Ground-state bootstrap of a triangle of double wells

On the whole of ℝ³, with ħ = 1, H = ½(p_x² + p_y² + p_z²) + V and
  V = −(x² + y² + z²) + 0.5(x⁴ + y⁴ + z⁴) + [(x − y)² + (x − z)²] + 2yz.
Bound the ground energy E₀ on both sides.

Bounds, including derived ones, are rounded outwards (lower ones down, upper ones up). Widths, growth factors and percentages come from the printed numbers, and keep two significant digits.

Expanded, V = 0.5x⁴ + 0.5y⁴ + 0.5z⁴ + x² − 2xy − 2xz + 2yz. The ground state is invariant under (x, y, z) → (−x, −y, −z) and (y, z) → (z, y). The partial derivatives of V are
  V_x = 2x³ + 2x − 2y − 2z
  V_y = 2y³ − 2x + 2z
  V_z = 2z³ − 2x + 2y
Stationarity, ⟨[H, O]⟩ = 0, gives
  O = xp_x: ⟨p_x²⟩ = 2⟨x⁴⟩ + 2⟨x²⟩ − 2⟨xy⟩ − 2⟨xz⟩
  O = yp_y: ⟨p_y²⟩ = 2⟨y⁴⟩ − 2⟨xy⟩ + 2⟨yz⟩
  O = xp_y − yp_x: −2⟨x³y⟩ + 2⟨xy³⟩ − 2⟨x²⟩ − 2⟨xy⟩ + 2⟨xz⟩ + 2⟨y²⟩ + 2⟨yz⟩ = 0
  O = xp_z − zp_x: −2⟨x³z⟩ + 2⟨xz³⟩ − 2⟨x²⟩ + 2⟨xy⟩ − 2⟨xz⟩ + 2⟨yz⟩ + 2⟨z²⟩ = 0
So E₀ = ⟨ε⟩, with ε = 1.5x⁴ + 1.5y⁴ + 1.5z⁴ + 2x² − 4xy − 4xz + 4yz.

Every state has ⟨O†O⟩ ≥ 0, and the ground state also has ⟨O†[H, O]⟩ ≥ 0, as O cannot lower its energy. For O = ∂_x + W, with a polynomial W, these are ⟨P⟩ ≥ 0 and ⟨N⟩ ≥ 0, where
  P = xV_x + W² − W_x, N = ½V_xx − 2WV_x + 0.5|∇W|², and likewise in the other variables.

From below:
  O = ∂_x + 1.4x − 0.6y − 0.6z: P₁ = 2x⁴ + 3.96x² − 3.68xy − 3.68xz + 0.36y² + 0.72yz + 0.36z² − 1.4
  O = ∂_y − 0.6x + y + 0.7z: P₂ = 2y⁴ + 0.36x² − 3.2xy − 0.84xz + y² + 3.4yz + 0.49z² − 1
  O = ∂_z − 0.6x + 0.7y + z: P₃ = 2z⁴ + 0.36x² − 0.84xy − 3.2xz + 0.49y² + 3.4yz + z² − 1
  ε − 0.5P₁ − 0.5P₂ − 0.5P₃ = 0.5x⁴ + 0.5y⁴ + 0.5z⁴ − 0.34x² − 0.14xy − 0.14xz − 0.925y² + 0.24yz − 0.925z² + 1.7
This equals 0.5 + vᵀGv, where the positive pivots of G's Gaussian elimination show that it is a sum of squares:
  v = (z², yz, y², xz, xy, x², 1), G = [0.5, 0, −0.04, 0, 0.032, −0.05, −0.4625; 0, 0.08, 0, −0.032, −0.032, −0.091, 0.12; −0.04, 0, 0.5, 0.032, 0, −0.05, −0.4625; 0, −0.032, 0.032, 0.1, 0.091, 0, −0.07; 0.032, −0.032, 0, 0.091, 0.1, 0, −0.07; −0.05, −0.091, −0.05, 0, 0, 0.5, −0.17; −0.4625, 0.12, −0.4625, −0.07, −0.07, −0.17, 1.2], pivots ≈ 0.50, 0.080, 0.50, 0.085, 0.014, 0.37, 0.043
Hence E₀ ≥ 0.5.

From above:
  O = ∂_x + 2.7x − 0.1y − 0.1z: N₄ = −10.8x⁴ + 0.4x³y + 0.4x³z − 7.8x² + 11.2xy + 11.2xz − 0.4y² − 0.8yz − 0.4z² + 4.655
  O = ∂_y − 0.1x + 2.2y + 0.3z: N₅ = 0.4xy³ − 8.8y⁴ − 1.2y³z − 0.4x² + 8.8xy + 1.6xz + 3y² − 8.8yz − 1.2z² + 2.47
  O = ∂_z − 0.1x + 0.3y + 2.2z: N₆ = 0.4xz³ − 1.2yz³ − 8.8z⁴ − 0.4x² + 1.6xy + 8.8xz − 1.2y² − 8.8yz + 3z² + 2.47
  −ε − 0.17N₄ − 0.2N₅ − 0.2N₆ = 0.336x⁴ − 0.068x³y − 0.068x³z − 0.08xy³ − 0.08xz³ + 0.26y⁴ + 0.24y³z + 0.24yz³ + 0.26z⁴ − 0.514x² + 0.016xy + 0.016xz − 0.292y² − 0.344yz − 0.292z² − 1.77935
This equals −2.42 + vᵀGv:
  v = (z², yz, y², xz, xy, x², 1), G = [0.26, 0.12, −0.087, −0.04, 0.022, −0.028, −0.146; 0.12, 0.174, 0.12, −0.022, −0.022, −0.044, −0.172; −0.087, 0.12, 0.26, 0.022, −0.04, −0.028, −0.146; −0.04, −0.022, 0.022, 0.056, 0.044, −0.034, 0.008; 0.022, −0.022, −0.04, 0.044, 0.056, −0.034, 0.008; −0.028, −0.044, −0.028, −0.034, −0.034, 0.336, −0.257; −0.146, −0.172, −0.146, 0.008, 0.008, −0.257, 0.64065], pivots ≈ 0.26, 0.12, 0.015, 0.037, 0.0018, 0.27, 0.021
Hence E₀ ≤ 2.42.

Give weight 1 to x, y and z and weight 2 to each momentum. Both conditions, for all O up to a total weight, and stationarity, for products of two such O, form a semidefinite program in the moments. Its least and greatest ⟨H⟩ bound E₀, and its duals are checked exactly. The width between the bounds is relative to the zero-point energy, E₀ − min V ≈ 2.52.

constraints | free moments | lower | upper | width | seconds
⟨V⟩ with position moments only | 13 | −1.0001 | none | — | 0.03
weight 2, without ⟨O†[H, O]⟩ ≥ 0 | 12 | 0.61 | none | — | 0.03
weight 2 (13 operators) | 12 | 0.61 | 2.24 | 0.65 | 0.05
weight 3 (32 operators) | 32 | 1.495 | 1.71 | 0.085 | 0.1
weight 4 (71 operators) | 65 | 1.51548 | 1.535 | 0.0077 | 1
weight 5 (140 operators) | 129 | 1.5157729 | 1.515874 | 4.0×10⁻⁵ | 8
weight 6 (259 operators) | 225 | 1.51577499 | 1.51577543 | 1.7×10⁻⁷ | 90

Trial states give E₀ ≤ 1.90 (Hartree product) and E₀ ≤ 1.51577504 (24 oscillator states a variable). The bootstrap's upper bound passes the first at weight 3.

With constraints left out at weight 4, each bound's distance from the opposite end of the best interval, [1.51577499, 1.51577504], grows by the factor in brackets:

restriction | lower | upper
momenta appear in no product | 1.485 (×100) | 2.04 (×27)
no product of two momenta | 1.5138 (×6.7) | 1.543 (×1.4)
⟨O†O⟩ only without momenta | 1.09 (×1400) | 1.75 (×12)
⟨O†[H, O]⟩ ≥ 0 only to weight 3, stationarity kept | 1.495 (×70) | 1.71 (×10)
⟨O†O⟩ only to weight 3 | 1.501 (×50) | 1.63 (×5.9)

The same constraints bound other means. The further columns are uncertified.

mean of | certified at weight 4 | a loose optimum at weight 2, without ⟨O†[H, O]⟩ ≥ 0 | Hartree product state
x² | [0.3290, 0.3316] | 0.4514 | 0.27
y² | [0.524, 0.541] | 1.04 | 0.45
xy | [0.0860, 0.0888] | 0.14 | 0 within 10⁻⁴
yz | [−0.248, −0.226] | −0.67 | −0.11
x⁴ | [0.2976, 0.3012] | 0.2062 | 0.20
p_x² | [0.9092, 0.9103] | 0.74 | 0.94

The loose optimum has ⟨x⁴⟩/⟨x²⟩² = 1.01, while the true ratio is in [2.706, 2.783]. A Gaussian with variances 0.26, 0.35 and 0.35 gives E₀ ≤ 1.924, above the best upper bound by 16% of the zero-point energy. The harmonic approximation min V + ½Σω, with min V ≈ −1 and ω ≈ 0.94, 2, 3.02, gives 1.98, which is provably too high.